Bottom of the lowest band, from local energies, in a rhombohedral lattice with space group R3̄

A particle in the infinite continuum has H = −∇² + V, where

V = −1.5 C₁ − 0.6 C₂
C₁ = cos(x + z) + cos(y − z) + cos(x − y − z)
C₂ = cos(2x − y − 3z) + cos(x − 2y + 3z) + cos(x + y + 3z)

The coordinates are the phases bᵢ·r of the conventional cell's reciprocal basis, so ∇² = ∂x² + ∂x∂y + ∂y² + 0.25∂z², with energies in units of ħ²b₁²/2m. Reciprocal vectors G = (h, j, l) have integer entries with j + l − h divisible by 3, and |G|² = h² + hj + j² + 0.25l². Bound the least energy E₀, which is measured from V's mean.

Bounds are rounded outwards (lower ones down, upper ones up). Percentages come from the printed numbers.

Term by term, V ≥ v = −(1.5×3 + 0.6×3) = −6.3. To improve on E₀ ≥ −6.3, write H = (∇ + ∇S)†·(∇ + ∇S) + ε, with S real and periodic. Here ε = V + ∇²S − |∇S|² is the local energy of exp(−S). The first term is nonnegative and annihilates exp(−S), so min ε ≤ E₀ ≤ max ε (Barta).

Build S from C₁ and C₂. Each symmetrized wave C below has −∇²C = tC, so its coefficient in ∇Cᵢ·∇Cⱼ is that in CᵢCⱼ times (tᵢ + tⱼ − t)/2.

wave | t | size at most
C₁ | 1.25 | 3
C₂ | 5.25 | 3
C₃ = cos(x − 2z) + cos(y + 2z) + cos(x − y + 2z) | 2 | 3
C₄ = cos(2x − y) + cos(x − 2y) + cos(x + y) | 3 | 3
C₅ = cos(2x + 2z) + cos(2y − 2z) + cos(2x − 2y − 2z) | 5 | 3
C₆ = cos(x + 4z) + cos(y − 4z) + cos(x − y − 4z) | 5 | 3
C₇ = cos(3x − y − 2z) + cos(2x − 3y + 2z) + cos(x + 2y + 2z) | 8 | 3
C₈ = cos(2x − 4z) + cos(2y + 4z) + cos(2x − 2y + 4z) | 8 | 3
C₉ = cos 3x + cos 3y + cos(3x − 3y) | 9 | 3
C₁₀ = cos(3x − 2y − 4z) + cos(2x + y + 4z) + cos(x − 3y + 4z) | 11 | 3
C₁₁ = cos(2x − y + 6z) + cos(x − 2y − 6z) + cos(x + y − 6z) | 12 | 3
C₁₂ = cos(4x − 2y − 6z) + cos(2x − 4y + 6z) + cos(2x + 2y + 6z) | 21 | 3

C₁² = 3/2 + C₃ + C₄ + (1/2) C₅, so |∇C₁|² = 15/8 + (1/4) C₃ − (1/4) C₄ − (5/8) C₅
C₁C₂ = (1/2) C₃ + (1/2) C₅ + (1/2) C₆ + (1/2) C₇ + (1/2) C₈ + (1/2) C₁₀, so ∇C₁·∇C₂ = (9/8) C₃ + (3/8) C₅ + (3/8) C₆ − (3/8) C₇ − (3/8) C₈ − (9/8) C₁₀
C₂² = 3/2 + C₉ + C₁₁ + (1/2) C₁₂, so |∇C₂|² = 63/8 + (3/4) C₉ − (3/4) C₁₁ − (21/8) C₁₂

For S = s₁C₁ + s₂C₂, ε has mean −1.875 s₁² − 7.875 s₂², and its terms include C₁ times −1.5 − 1.25 s₁ and C₂ times −0.6 − 5.25 s₂.

The coefficients −1.2 and −4/35 would make ∇²S cancel V. Tuned for a term-by-term estimate, S = −0.17 C₁ − 0.11 C₂ gives
ε = −0.149475 − 1.2875 C₁ − 0.0225 C₂ − 0.0493 C₃ + 0.007225 C₄ + 0.0040375 C₅ − 0.014025 C₆ + 0.014025 C₇ + 0.014025 C₈ − 0.009075 C₉ + 0.042075 C₁₀ + 0.009075 C₁₁ + 0.0317625 C₁₂.
The waves add up to at most 4.514 in size, so E₀ ≥ −4.67.

Tuned for the true minimum, S = −0.74 C₁ − 0.046 C₂ gives
ε = −1.0434135 − 0.575 C₁ − 0.3585 C₂ − 0.21349 C₃ + 0.1369 C₄ + 0.31672 C₅ − 0.02553 C₆ + 0.02553 C₇ + 0.02553 C₈ − 0.001587 C₉ + 0.07659 C₁₀ + 0.001587 C₁₁ + 0.0055545 C₁₂.
Subdivision proves −3.00 ≤ ε ≤ 2.9 everywhere.

Since min ε is concave in S, it can be maximized numerically, and then proved by subdivision. The listed waves join S in order of their terms' sizes in the last ε above. The shortfall is measured from the upper end of −2.3424 ≤ E₀ ≤ −2.3423, which Ritz's method and a Schur complement give in 483 fully symmetric functions (the ground state is positive, so it has that symmetry).

waves in S | rounded coefficients of C₁, C₂ | E₀ ≥ | relative shortfall | time
C₁ and C₂ | −0.74, −0.046 | −3.00 | 28% | 0.1 s
+ C₃, C₅ | −0.69, −0.040 | −2.59 | 11% | 0.7 s
+ C₄, C₆, C₁₀ | −0.80, −0.039 | −2.54 | 8.4% | 0.6 s
+ C₇, C₈, C₉, C₁₁, C₁₂ | −0.80, −0.053 | −2.437 | 4.0% | 0.8 s
+ 12 more from the previous row's ε | −0.91, −0.053 | −2.368 | 1.1% | 1.2 s

Second-order perturbation theory gives −1.5²×(3/2)/1.25 − 0.6²×(3/2)/5.25 ≈ −2.803, which is provably too low, by about 20% of |E₀|.

Scale V by λ, and compare the first row's bound and relative shortfall with those of the Schur complement on the 10 functions of least t, which lowers λV among the rest to a floor proved afresh for each λ. Barta's bounds use the unrounded coefficients.

λ | E₀ at most | floor of λV | rounded coefficients in S | Barta | Schur
0.25 | −0.174772 | −1.575 | −0.27, −0.022 | −0.331 (89%) | −0.174863 (0.052%)
1 | −2.3423 | −6.3 | −0.74, −0.046 | −3.00 (28%) | −2.47 (5.5%)
4 | −16.4 | −25.2 | −0.97, −0.29 | −17.5 (6.7%) | −22.2 (35%)
16 | −82.5 | −100.8 | −2.0, −0.66 | −83.7 (1.5%) | −109.2 (32%)

Barta's bound is the higher only at λ = 4 and 16.